Ising model on the checkerboard lattice, with J₁, J₂, J₂′, J₄ and J₅

The infinite checkerboard lattice consists of the integer points (x, y) with x + y odd, with metric R² = x² + y². Only symmetries that also keep the grid of points with x and y both even count. Each site has a spin σ = ±1, and H = Σ J σᵢσⱼ, counting each pair once, with couplings labelled by symmetry class.

class | R² | example | pairs per site
1 | 2 | (1,0) to (0,1) | 2
2 | 4 | (−1,0) to (1,0) | 1
2′ | 4 | (0,1) to (2,1) | 1
4 | 10 | (3,0) to (0,1) | 4
5 | 16 | (−3,0) to (1,0) | 1

Bound the ground-state energy per site, E₀, for (J₁, J₂, J₂′, J₄, J₅) = (20, −19, 17, −11, −14), (2, 2, 1, −1, 2), (−4, 1, −1, 1, 1), (6, 4, 5, 1, 3), (4, 2, 1, −2, −4), (6, 5, −3, −1, −3), (8, −1, 4, −3, −3) and (20, 15, −15, 3, 21).

With spatial averages C = ⟨σᵢσⱼ⟩, the energy per site is E = 2J₁C₁ + J₂C₂ + J₂′C₂′ + 4J₄C₄ + J₅C₅. An inequality that holds in every state of a small cluster can be averaged over all the cluster's symmetry images. That makes it a linear constraint on these moments in any configuration, periodic or not. Below, a, b, c, … are the values on a cluster's sites, in order, and brackets give the classes of their pairs. Each step adds a constraint that the last optimum violates, and minimizes E again. The steps were picked from a wider search, with the final certificate known.

For (20, −19, 17, −11, −14), E = 40C₁ − 19C₂ + 17C₂′ − 44C₄ − 14C₅. Term by term, E ≥ −134 at the moments (C₁, C₂, C₂′, C₄, C₅) = (−1, 1, −1, 1, 1).
On the triangle a (1,0), b (3,0), c (0,1) [ac in class 1; ab in 2; bc in 4], ⟨(a−b+c)²⟩ = 3 + 2C₁ − 2C₂ − 2C₄ ≥ 1, as the sum is odd, so L₁ = 1 + C₁ − C₂ − C₄ ≥ 0. It was −2 at the last optimum; now linear programming gives E ≥ −96 at (−1, −1, −1, 1, 1).
On the triangle a (−3,0), b (1,0), c (0,1) [bc in 1; ac in 4; ab in 5], (b+c−a)² ≥ 1 gives L₂ = 1 + C₁ − C₄ − C₅ ≥ 0. It was −2; now E ≥ −68 at (−1, −1, −1, 1, −1).
On (1,0), (−2,1), (1,2) [ac in 2′; ab, bc in 4], (a−b+c)² ≥ 1 gives L₃ = 1 + C₂′ − 2C₄ ≥ 0. It was −2; now E ≥ −57 at (−1, 0, −1, 0, 0).
On (1,0), (0,1), (2,1) [ab, ac in 1; bc in 2′], (a+b+c)² ≥ 1 gives L₄ = 1 + 2C₁ + C₂′ ≥ 0. It was −2; now E ≥ −50 at (0, 1, −1, 0, 1).
The certificate is E + 50 = 19L₁ + 14L₂ + (11/2)L₃ + (7/2)L₄ + 8(1 + C₂′), in which no term is negative. From above, a search of periodic cells suggests σ = −1 only at (1,0), (3,0), (0,1), (0,3), with periods (4,0), (0,4) (8-site 2×2 cell). Per cell 8 of 16, 0 of 8, 8 of 8, 16 of 32 and 0 of 8 pairs are antiparallel, which matches the optimum, so E₀ = −50.
Relative to the ordering energy (a uniformly random configuration’s energy minus this one’s), 50, the gap went 168%, 92%, 36%, 14%, 0, and dropping one constraint reopens it to 44% (L₁), 24% (L₂), 22% (L₃) or 14% (L₄). For general couplings the multipliers are −J₂ on L₁, −J₅ on L₂, (J₂ − 4J₄ + J₅)/2 on L₃, (2J₁ + J₂ + J₅)/2 on L₄ and J₂′ + 2J₄ − J₁ − J₂ − J₅ on (1 + C₂′). Varying J₂ alone, the proof holds for −26 ≤ J₂ ≤ −11.

For (2, 2, 1, −1, 2), E = 4C₁ + 2C₂ + C₂′ − 4C₄ + 2C₅. With L₁ to L₄, E ≥ −11 at (−1, −1, 1, 1, −1).
On (−1,0), (1,0), (0,1) [ac, bc in 1; ab in 2], (a+b+c)² ≥ 1 gives L₅ = 1 + 2C₁ + C₂ ≥ 0. It was −2; now E ≥ −7 at (−1/3, −1/3, 1, 1, −1).
On the sites of L₂, (a+b−c)² ≥ 1 gives L₆ = 1 − C₁ − C₄ + C₅ ≥ 0. It was −2/3; now E ≥ −6 at (−1/2, 0, 0, 1/2, −1).
The certificate is E + 6 = (1/2)L₁ + L₃ + (5/2)L₅ + (3/2)L₆ + (1/2)(1 + C₅). Take σ = −1 only where 3x + y ≡ 1, 3 mod 8 (8-site cell). Per cell 12 of 16, 4 of 8, 4 of 8, 8 of 32 and 8 of 8 pairs are antiparallel, which matches the optimum, so E₀ = −6.
Relative to the ordering energy, 6, the gap went 83%, 17%, 0, and dropping one constraint reopens it to 17% (L₁), 17% (L₃), 83% (L₅) or 17% (L₆). The simpler choice of σ = −1 only where x + y ≡ 1 mod 4 (4-site √2×√2 cell) has moments (0, −1, −1, 0, 1), so the certificate's nonzero terms are L₁ = 2, L₆ = 2 and 1 + C₅ = 2, and it lies (1/2)·2 + (3/2)·2 + (1/2)·2 = 5 above the lower bound.

For (−4, 1, −1, 1, 1), E = −8C₁ + C₂ − C₂′ + 4C₄ + C₅. With L₁ to L₆, E ≥ −15 at (1, −1, 1, −1, −1).
On (1,0), (−2,1), (0,1) [ac in 1; bc in 2′; ab in 4], (a+b−c)² ≥ 1 gives L₇ = 1 − C₁ − C₂′ + C₄ ≥ 0. It was −2; now E ≥ −13 at (1, −1, −1, −1, −1).
On the sites of L₄, (b+c−a)² ≥ 1 gives L₈ = 1 − 2C₁ + C₂′ ≥ 0. It was −2; now E ≥ −25/3 at (1/3, −1, −1/3, −1, −1).
On (0,−1), (3,0), (0,1) [ac in 2; ab, bc in 4], (a+b+c)² ≥ 1 gives L₉ = 1 + C₂ + 2C₄ ≥ 0. It was −2; now E ≥ −7 at (2/3, −1, 1/3, 0, −1/3).
The certificate is E + 7 = L₆ + 3L₇ + 2L₈ + L₉. Take σ = −1 only where x − y ≡ 1, 3 mod 8 (8-site cell). Per cell 4 of 16, 4 of 8, 4 of 8, 24 of 32 and 8 of 8 pairs are antiparallel, and the moments are (1/2, 0, 0, −1/2, −1), so E₀ = −7.
Relative to the ordering energy, 7, the gap went 114%, 86%, 19%, 0, and dropping one constraint reopens it to 9.5% (L₆), 86% (L₇), 57% (L₈) or 19% (L₉). The simpler choice of σ = +1 everywhere has moments (1, 1, 1, 1, 1), so the certificate's nonzero term is L₉ = 4, and it lies 4 above the lower bound.

For (6, 4, 5, 1, 3), E = 12C₁ + 4C₂ + 5C₂′ + 4C₄ + 3C₅. With L₁ to L₉, E ≥ −12 at (0, −1, −1, 0, −1).
On (−1,0), (1,0), (3,0) [ab, bc in 2; ac in 5], (a+b+c)² ≥ 1 gives L₁₀ = 1 + 2C₂ + C₅ ≥ 0. It was −2; now E ≥ −11 at (−1/2, 0, 0, −1/2, −1).
On the sites of L₂, (a+b+c)² ≥ 1 gives L₁₁ = 1 + C₁ + C₄ + C₅ ≥ 0. It was −1; now E ≥ −28/3 at (−1/3, −1/3, −1/3, −1/3, −1/3).
On a (−1,0), b (1,0), c (3,0), d (0,1), e (2,1) [ad, bd, be, ce in 1; ab, bc in 2; de in 2′; ae, cd in 4; ac in 5], ⟨(a+b+c+d+e)²⟩ = 5 + 8C₁ + 4C₂ + 2C₂′ + 4C₄ + 2C₅ ≥ 1, so L₁₂ = 2 + 4C₁ + 2C₂ + C₂′ + 2C₄ + C₅ ≥ 0. It was −4/3; now E ≥ −8 at (0, 0, −1, 0, −1).
The certificate is E + 8 = 2L₄ + 2L₁₂ + (1 + C₂′) + (1 + C₅). Take σ = −1 only at (3,−2), (5,−2), (0,−1), (4,−1), (−1,0), (1,0), (0,1), (4,1), (3,2), (5,2), (−2,3), (2,3), (−1,4), (1,4), (−2,5), (2,5), with periods (8,0), (0,8) (32-site 4×4 cell). Per cell 32 of 64, 16 of 32, 32 of 32, 64 of 128 and 32 of 32 pairs are antiparallel, which matches the optimum, so E₀ = −8.
Relative to the ordering energy, 8, the gap went 50%, 38%, 17%, 0, and dropping one constraint reopens it to 15% (L₄) or 17% (L₁₂). For general couplings the multipliers are (J₂ − 4J₄)/2 on L₃, J₁ − J₂ on L₄, J₂/2 on L₁₂, J₂′ + 2J₄ − J₁ on (1 + C₂′) and (2J₅ − J₂)/2 on (1 + C₅). Varying J₅ alone, the proof holds for J₅ ≥ 2. Below 2 the structure is beaten by σ = −1 only where x + y ≡ 1 mod 4 (4-site √2×√2 cell), with moments (0, −1, −1, 0, 1).

For (4, 2, 1, −2, −4), E = 8C₁ + 2C₂ + C₂′ − 8C₄ − 4C₅. With L₁ to L₁₂, E ≥ −9 at (−1/3, −1/3, 1, 1, −1/3).
On the sites of L₉, (a−b+c)² ≥ 1 gives L₁₃ = 1 + C₂ − 2C₄ ≥ 0. It was −4/3; now E ≥ −8 at (−1/2, 0, 0, 1/2, 0).
On a (0,−1), b (−1,0), c (1,0), d (3,0), e (0,1) [ab, ac, be, ce in 1; ae, bc, cd in 2; ad, de in 4; bd in 5], ⟨(a+b+c−d+e)²⟩ = 5 + 8C₁ + 2C₂ − 4C₄ − 2C₅ ≥ 1, so L₁₄ = 2 + 4C₁ + C₂ − 2C₄ − C₅ ≥ 0. It was −1; now E ≥ −7 at (0, −1, −1, 0, 1).
The certificate is E + 7 = (8/3)L₂ + L₃ + (1/3)L₁₃ + (4/3)L₁₄ + (1/3)(1 + C₂). Take σ = −1 only where x + y ≡ 1 mod 4 (4-site √2×√2 cell). Per cell 4 of 8, 4 of 4, 4 of 4, 8 of 16 and 0 of 4 pairs are antiparallel, which matches the optimum, so E₀ = −7.
Relative to the ordering energy, 7, the gap went 29%, 14%, 0, and dropping one constraint reopens it to 19% (L₂), 5.7% (L₃), 5.7% (L₁₃) or 14% (L₁₄). As C₂′ = −1 + L₃ − L₁₃ + (1 + C₂), and C₂′ ≥ −1 always, any configuration within ε of E₀ has −1 ≤ C₂′ ≤ −1 + 3ε.

For (6, 5, −3, −1, −3), E = 12C₁ + 5C₂ − 3C₂′ − 4C₄ − 3C₅. With L₁ to L₁₄, E ≥ −11 at (0, −1, 1, 0, 1).
The certificate is E + 11 = L₉ + 3L₁₄ + (1 + C₂) + 3(1 − C₂′). Take σ = −1 only at (1,0), (0,1), (2,1), (1,2), with periods (4,0), (0,4) (8-site 2×2 cell). Per cell 8 of 16, 8 of 8, 0 of 8, 16 of 32 and 0 of 8 pairs are antiparallel, which matches the optimum, so E₀ = −11.
For general couplings the multipliers are (J₁ + 4J₄)/2 on L₉, (J₁ + 2J₅)/2 on L₁₀, J₁/2 on L₁₄, J₂ − 2J₁ − 2J₄ − 2J₅ on (1 + C₂) and −J₂′ on (1 − C₂′). Varying J₅ alone, the proof holds for −3 ≤ J₅ ≤ −5/2.

For (8, −1, 4, −3, −3), E = 16C₁ − C₂ + 4C₂′ − 12C₄ − 3C₅. With L₁ to L₁₄, E ≥ −12 at (−1/3, 1/3, −1/3, 1/3, 1/3).
On a (0,−1), b (2,−1), c (−1,0), d (3,0), e (0,1), f (2,1), g (1,2), add these lines, whose means follow the arrows:
  2(eg + fg) + ce + df → 6C₁
  −(ae + bf) → −2C₂
  ab + ef → 2C₂′
  −(ad + bc) − 2(ag + bg) → −6C₄
  −cd → −C₅
  cg + dg − (af + be) → 0, in a further class 3, with R² = 8
Over 2⁷ states the least sum is −5, so L₁₅ = 5 + 6C₁ − 2C₂ + 2C₂′ − 6C₄ − C₅ ≥ 0. It was −2/3; now E ≥ −78/7 at (−2/7, 1/7, −3/7, 2/7, 3/7).
On a (0,−1), b (−1,0), c (3,0), d (2,1), e (−1,2), f (3,2), g (0,3), add:
  ab + cd + df + eg → 4C₁
  cf → C₂′
  −(ac + ae + bd + bg + de + fg) → −6C₄
  −(ag + bc + ef) → −3C₅
Over 2⁷ states the least sum is −4, so L₁₆ = 4 + 4C₁ + C₂′ − 6C₄ − 3C₅ ≥ 0. It was −4/7; now E ≥ −100/9 at (−1/3, 1/9, −1/3, 1/3, 1/9).
The certificate is E + 100/9 = (4/9)L₃ + (17/18)L₄ + (14/9)L₁₄ + (23/18)L₁₅ + (1/18)L₁₆. Take σ = −1 only at (0,−1), (4,−1), (1,0), (3,0), (0,1), (−1,2), (3,2), (0,3), (2,3), with periods (6,0), (0,6) (18-site 3×3 cell). Per cell 24 of 36, 8 of 18, 12 of 18, 24 of 72 and 8 of 18 pairs are antiparallel, which matches the optimum, so E₀ = −100/9.
Relative to the ordering energy, 100/9, the gap went 8.0%, 0.29%, 0, and dropping one constraint reopens it to 1.5% (L₃), 6.8% (L₄), 8.0% (L₁₄), 5.8% (L₁₅) or 0.29% (L₁₆). As C₁ = −1/3 − (1/6)L₃ + (1/12)L₄ + (1/6)L₁₄ + (1/12)L₁₅ − (1/12)L₁₆, any configuration within ε of E₀ has −1/3 − (3/2)ε ≤ C₁ ≤ −1/3 + (3/28)ε.

For (20, 15, −15, 3, 21), E = 40C₁ + 15C₂ − 15C₂′ + 12C₄ + 21C₅. With L₁ to L₁₆, E ≥ −50 at (−1/2, 0, 1, 1/2, −1).
On the sites of L₇, (a−b+c)² ≥ 1 gives L₁₇ = 1 + C₁ − C₂′ − C₄ ≥ 0. It was −1; now E ≥ −133/3 at (−1/3, −1/3, 1, −1/3, −1/3).
On the sites of L₁₄, ⟨(a+b+c+d+e)²⟩ = 5 + 8C₁ + 6C₂ + 4C₄ + 2C₅ ≥ 1, so L₁₈ = 2 + 4C₁ + 3C₂ + 2C₄ + C₅ ≥ 0. It was −4/3; now E ≥ −277/7 at (−1/7, −1/7, 1, −1/7, −5/7).
On a (0,−1), b (−3,0), c (−1,0), d (1,0), e (3,0), f (0,1), g (−3,2), k (−1,2), l (1,2), m (3,2), o (0,3), add:
  3(ac + ad + ko + lo) + 2(cf + df + fk + fl) → 20C₁
  3(cd + kl) + 2(af + fo) + bc + de + gk + lm → 14C₂
  −2(bg + em) → −4C₂′
  2(ab + ae + go + mo) + ak + al + bf + co + do + ef + fg + fm → 16C₄
  2(ao + bd + ce + gl + km) → 10C₅
Over 2¹¹ states the least sum is −16, so L₁₉ = 8 + 10C₁ + 7C₂ − 2C₂′ + 8C₄ + 5C₅ ≥ 0. It was −8/7; now E ≥ −417/11 at (−3/11, −1/11, 7/11, 1/11, −9/11).
On the sites of L₁₉, add:
  5(ac + ad + ko + lo) + 4(cf + df + fk + fl) → 36C₁
  6(cd + kl) + 4(af + fo) + 2(bc + de + gk + lm) → 28C₂
  −2(bg + em) → −4C₂′
  2(ab + ae + bf + ef + fg + fm + go + mo) + ak + al + co + do → 20C₄
  4(ao + bd + ce + gl + km) → 20C₅
Over 2¹¹ states the least sum is −28, so L₂₀ = 7 + 9C₁ + 7C₂ − C₂′ + 5C₄ + 5C₅ ≥ 0. It was −4/11; now E ≥ −491/13 at (−2/13, −1/13, 11/13, 0, −11/13).
The certificate is E + 491/13 = (17/13)L₁₀ + (141/13)L₁₁ + (154/13)L₁₇ + (18/13)L₁₉ + (5/13)L₂₀. Take σ = −1 only where 4x − y ≡ 0, 1, 2, 3, 4, 6, 8, 9, 10, 11, 12, 17, 19, 23, 25 mod 30 (30-site cell). Per cell 36 of 60, 16 of 30, 4 of 30, 56 of 120 and 28 of 30 pairs are antiparallel, and the moments are (−1/5, −1/15, 11/15, 1/15, −13/15), so −491/13 ≤ E₀ ≤ −187/5. The gap, (18/13)·(4/15) = 24/65, comes from L₁₉ = 4/15. The search did not close it.
Relative to the ordering energy, 187/5, the gap went 34%, 19%, 5.8%, 1.4%, 0.99%, and dropping one constraint widens it to 2.0% (L₁₀), 18% (L₁₁), 25% (L₁₇), 2.9% (L₁₉) or 1.4% (L₂₀). The simpler choice of σ = −1 only where 3x + y ≡ 1, 3 mod 8 (8-site cell) has moments (−1/2, 0, 0, 1/2, −1), so the certificate's nonzero term is L₁₉ = 2, and it lies (18/13)·2 = 36/13 above the lower bound.

The searches whose results were kept took 0.6 s.